Bottom of the lowest band, from local energies, in a hexagonal lattice with plane group p3

A particle in the infinite continuum has H = −∇² + V, where

V = −1.5 C₁ + 1.5 C₂
C₁ = cos 2x + cos 2y + cos(2x − 2y)
C₂ = sin(3x − y) − sin(2x − 3y) − sin(x + 2y)

The coordinates are the phases bᵢ·r of the cell's reciprocal basis, so ∇² = ∂x² + ∂x∂y + ∂y², with energies in units of ħ²b₁²/2m. Reciprocal vectors G = (h, j) have integer entries, and |G|² = h² + hj + j². Bound the least energy E₀, which is measured from V's mean.

Bounds are rounded outwards (lower ones down, upper ones up). Percentages come from the printed numbers.

Term by term V ≥ −(1.5×3 + 1.5×3) = −9, and subdividing the cell proves V ≥ v = −6.75. To improve on E₀ ≥ −6.75, write H = (∇ + ∇S)†·(∇ + ∇S) + ε, with S real and periodic. Here ε = V + ∇²S − |∇S|² is the local energy of exp(−S). The first term is nonnegative and annihilates exp(−S), so min ε ≤ E₀ ≤ max ε (Barta).

Build S from C₁ and C₂. Each symmetrized wave C below has −∇²C = tC, so its coefficient in ∇Cᵢ·∇Cⱼ is that in CᵢCⱼ times (tᵢ + tⱼ − t)/2.

wave | t | size at most
C₁ | 4 | 3
C₂ | 7 | 3
C₃ = sin x − sin y − sin(x − y) | 1 | 3
C₄ = sin(2x − y) − sin(x − 2y) − sin(x + y) | 3 | 3
C₅ = cos(3x − y) + cos(2x − 3y) + cos(x + 2y) | 7 | 3
C₆ = sin 3x − sin 3y − sin(3x − 3y) | 9 | 3
C₇ = cos(4x − 2y) + cos(2x − 4y) + cos(2x + 2y) | 12 | 3
C₈ = sin(4x − 3y) − sin(3x + y) − sin(x − 4y) | 13 | 3
C₉ = cos 4x + cos 4y + cos(4x − 4y) | 16 | 3
C₁₀ = sin(5x − 3y) − sin(3x + 2y) − sin(2x − 5y) | 19 | 3
C₁₁ = sin(5x − y) − sin(4x − 5y) − sin(x + 4y) | 21 | 3
C₁₂ = cos(5x − 4y) + cos(4x + y) + cos(x − 5y) | 21 | 3
C₁₃ = cos(6x − 2y) + cos(4x − 6y) + cos(2x + 4y) | 28 | 3

C₁² = 3/2 + C₁ + C₇ + (1/2) C₉, so |∇C₁|² = 6 + 2 C₁ − 2 C₇ − 2 C₉
C₁C₂ = −(1/2) C₃ − (1/2) C₄ − (1/2) C₆ − (1/2) C₈ + (1/2) C₁₀ + (1/2) C₁₁, so ∇C₁·∇C₂ = −(5/2) C₃ − 2 C₄ − (1/2) C₆ + (1/2) C₈ − 2 C₁₀ − (5/2) C₁₁
C₂² = 3/2 − C₅ + C₁₂ − (1/2) C₁₃, so |∇C₂|² = 21/2 − (7/2) C₅ − (7/2) C₁₂ + (7/2) C₁₃

For S = s₁C₁ + s₂C₂, ε has mean −6 s₁² − 10.5 s₂², and its terms include C₁ times −1.5 − 4 s₁ − 2 s₁² and C₂ times 1.5 − 7 s₂.

The coefficients −0.375 and 3/14 would make ∇²S cancel V. Tuned for a term-by-term estimate, S = 0.21 C₂ gives
ε = −0.46305 − 1.5 C₁ + 0.03 C₂ + 0.15435 C₅ + 0.15435 C₁₂ − 0.15435 C₁₃.
The waves add up to at most 5.980 in size, so E₀ ≥ −6.45.

Tuned for the true minimum, S = −0.21 C₁ + 0.16 C₂ gives
ε = −0.5334 − 0.7482 C₁ + 0.38 C₂ − 0.168 C₃ − 0.1344 C₄ + 0.0896 C₅ − 0.0336 C₆ + 0.0882 C₇ + 0.0336 C₈ + 0.0882 C₉ − 0.1344 C₁₀ − 0.168 C₁₁ + 0.0896 C₁₂ − 0.0896 C₁₃.
At (0, π), ε ≈ −2.70, and subdivision proves −2.70 ≤ ε ≤ 2.0 everywhere.

Since min ε is concave in S, it can be maximized numerically, and then proved by subdivision. The listed waves join S in order of their terms' sizes in the last ε above. The shortfall is measured from the upper end of −1.670 ≤ E₀ ≤ −1.669, which Ritz's method and a Schur complement give in 413 fully symmetric functions (the ground state is positive, so it has that symmetry).

waves in S | rounded coefficients of C₁, C₂ | E₀ ≥ | relative shortfall | time
C₁ and C₂ | −0.21, 0.16 | −2.70 | 62% | 28 ms
+ C₃, C₁₁ | −0.23, 0.19 | −2.52 | 51% | 36 ms
+ C₄, C₅, C₁₀ | −0.31, 0.15 | −2.12 | 27% | 62 ms
+ C₆, C₇, C₈, C₉, C₁₂, C₁₃ | −0.33, 0.16 | −1.98 | 19% | 0.1 s
+ 13 more from the previous row's ε | −0.37, 0.16 | −1.83 | 9.6% | 0.4 s

The dual of the first row minimizes the energy over densities subject only to the uncertainty relation ⟨−∇²⟩ ≥ 4 ⟨C₁⟩²/⟨6 + 2 C₁ − 2 C₇ − 2 C₉⟩ and those for other mixtures of C₁ and C₂. These means are uncertified:

mean of | relaxed density | ground state
C₁ | 1.5 | 1.4
C₂ | −1.2 | −0.8
−∇² | 1.3 | 1.7

Second-order perturbation theory gives −1.5²×(3/2)/4 − 1.5²×(3/2)/7 ≈ −1.326, which is provably too high, by about 21% of |E₀|.